Beyond T2 with three-electron density matrices: MgSiH₂, (4e, 6o)

The model geometry is Cs, with these bond lengths in Å: Mg–Si 2.56; each Si–H 1.55. Angles: H1–Si–H2 91°, H1–Si–Mg 79°. H is the Coulomb Hamiltonian of 4 electrons in the 6 natural orbitals of a ¹A′ CASSCF/cc-pVDZ solution, with 12 inner orbitals (9 a′, 3 a″) kept full. This finite model is defined by its integrals in double precision, and its lower bounds say nothing about the continuum.

Orbitals (Cs labels; main atomic weights; outer means beyond the valence shells):
1 (a′): on Si; Si 3s 47%, Si 3p 38%
2 (a′): σ(Mg–Si); Mg 3s 62%, Si 3p 30%
3 (a′): nonbonding; Si 3p 56%, Mg 3s 21%
4 (a′): partly outer
5 (a″): Mg 3p
6 (a′): outer

The determinant Φ with occupations |220000⟩ lies at −489.6294 hartree. E is H's lowest singlet eigenvalue, in millihartree (mEh) from there, and −E will be called the correlation energy. How much of the gap that the two-electron conditions leave do the four three-electron conditions close, and which of them matter?

Energy bounds are rounded outwards (lower ones down, upper ones up). The gaps and percentages that follow come from the printed numbers, and are rounded up where marked ≤.

⟨H⟩ is linear in the one- and two-electron density matrices (the moments), so its minimum under conditions that every state obeys is a lower bound, here certified in interval arithmetic. The minimizing moments are called the optimum. With annihilators a, occupations n = a†a and their total N, ⟨B†B⟩ ≥ 0 for any linear combination B of monomials aa (D), a†a† (Q) or a†a (G). For aaa (T1) or a†aa (T2), the three-electron terms cancel in ⟨B†B + BB†⟩ ≥ 0. The moments are spin-invariant, and obey the sum rules ⟨X(N − 4)⟩ = ⟨XS_z⟩ = 0 for X = 1 or a†a.

Full CI (65 ¹A′ functions) gives a state Ψ with the leading weights |220000⟩ 0.885, |202000⟩ 0.073, |111100⟩ 0.0096, |200020⟩ 0.0089, |020200⟩ 0.0042, |022000⟩ 0.0036. Ψ proves E ≤ −51.2365 and is numerically exact, so a lower bound's gap to that is its own slack. With two-electron moments alone:
conditions | E ≥ | gap | gap over −E | seconds
DQG | −53.47 | 2.2335 | 4.4% | 0.1
DQG+T1 | −52.597 | 1.3605 | 2.7% | 0.2
DQG+T1+T2 | −51.2734 | 0.0369 | 0.072% | 0.9

T1 and T2 each ask only that a sum of two squares be positive. With three-electron moments as further unknowns, each square can be held positive alone: ⟨B†B⟩ ≥ 0 for B of type aaa (D3) and a†a†a† (Q3), which add up to T1, and a†aa (E3) and a†a†a (F3), which add up to T2. The sum rules, now also with X = a†a†aa, tie the 4 electron triples to the 6 pairs. The unknowns grow from 237 to 1,707, and the new conditions are matrices of these sizes, by spatial symmetry.
operators | a′ | a″
D3, Q3, spin 1/2 | 45 | 25
D3, Q3, spin 3/2 | 10 | 10
E3, F3, spin 1/2 | 140 | 76
E3, F3, spin 3/2 | 55 | 35

Each line below adds some of them to DQG+T1+T2. An eigenvalue is the least value of a condition's mean square over B with coefficients of norm 1, and the last column has those below −10⁻⁵ of the conditions left out, at the optimum found. That optimum is uncertified. Its three-electron moments do not enter ⟨H⟩ and need not be unique, so one violated inequality can sometimes be mended at no cost, even where the whole condition cannot.
added | E ≥ | gap over −E | share of the DQG+T1+T2 gap closed | seconds | eigenvalues
D3 and Q3 | −51.2534 | 0.033% | 54% | 8.4 | E3 −0.00023, F3 −0.00023
E3 | −51.2366 | ≤ 0.00020% | 99.7% | 5.4 | –
F3 | −51.2635 | 0.053% | 27% | 7.2 | D3 −0.00066, E3 −0.00096
E3 and F3 | −51.2366 | ≤ 0.00020% | 99.7% | 6.7 | –
all four | −51.2366 | ≤ 0.00020% | 99.7% | 9.7 | –

With F3, the optimum violates E3, for example on orbitals 1 [on Si], 2 [σ(Mg–Si)], 4 [partly outer], 5 [Mg 3p] and 6 [outer]. Take B₁ = a†₄↓a₅↑a₁↑, B₂ = a†₄↓a₅↑a₂↑ and B₃ = a†₅↓a₆↑a₄↑.
rounded mean of | Ψ | optimum
B₁†B₁ = n₁↑(1−n₄↓)n₅↑ = n₁↑n₅↑ − n₁↑n₄↓n₅↑ | 0.01013 | 0.01015
B₂†B₂ = n₂↑(1−n₄↓)n₅↑ | 0.00133 | 0.00131
B₃†B₃ = n₄↑(1−n₅↓)n₆↑ | 0.00046 | 0.00051
B₁†B₂ = (1−n₄↓)n₅↑a†₁↑a₂↑ | −0.00359 | −0.00359
B₁†B₃ = a†₁↑a†₅↑a₄↓a†₅↓a₆↑a₄↑ = a†₁↑a†₅↑a†₅↓a₆↑a₄↓a₄↑ | 0.00007 | 0.00003
B₂†B₃ = a†₂↑a†₅↑a₄↓a†₅↓a₆↑a₄↑ = a†₂↑a†₅↑a†₅↓a₆↑a₄↓a₄↑ | −0.00003 | −0.00046
For B = B₁ + 3B₂ + 2B₃, the last column gives ⟨B†B⟩ = 0.01015 + 9×0.00131 + 4×0.00051 − 6×0.00359 + 4×0.00003 − 12×0.00046 = −0.00296, against 0.00232 in Ψ. T2 lets this pass, because the optimum's ⟨BB†⟩ is about 0.076, which makes up for it. Imposing this 3×3 block alone gains next to nothing.

The optima can be compared with Ψ. In this selection, n with no arrow counts both spins, and S is an orbital's spin.
rounded mean of | Ψ | all four | DQG+T1+T2 | DQG
n₁ | 1.953 | 1.953 | 1.953 | 1.945
n₂ | 1.813 | 1.813 | 1.812 | 1.810
n₃ | 0.173 | 0.173 | 0.173 | 0.177
n₄ | 0.024 | 0.024 | 0.024 | 0.026
n₅ | 0.024 | 0.024 | 0.024 | 0.025
n₆ | 0.013 | 0.013 | 0.014 | 0.016
a†₃↑a†₃↓a₂↓a₂↑ | −0.257 | −0.257 | −0.257 | −0.261
a†₅↑a†₅↓a₂↓a₂↑ | −0.091 | −0.091 | −0.091 | −0.090
a†₄↑a†₄↓a₁↓a₁↑ | −0.068 | −0.068 | −0.068 | −0.079
S₁·S₂ | −0.007 | −0.007 | −0.007 | −0.005
S₂·S₄ | −0.006 | −0.006 | −0.006 | −0.006

So −51.2366 ≤ E ≤ −51.2365. The three-electron conditions close the gap to 0.0001 mEh, for 11 times the run time.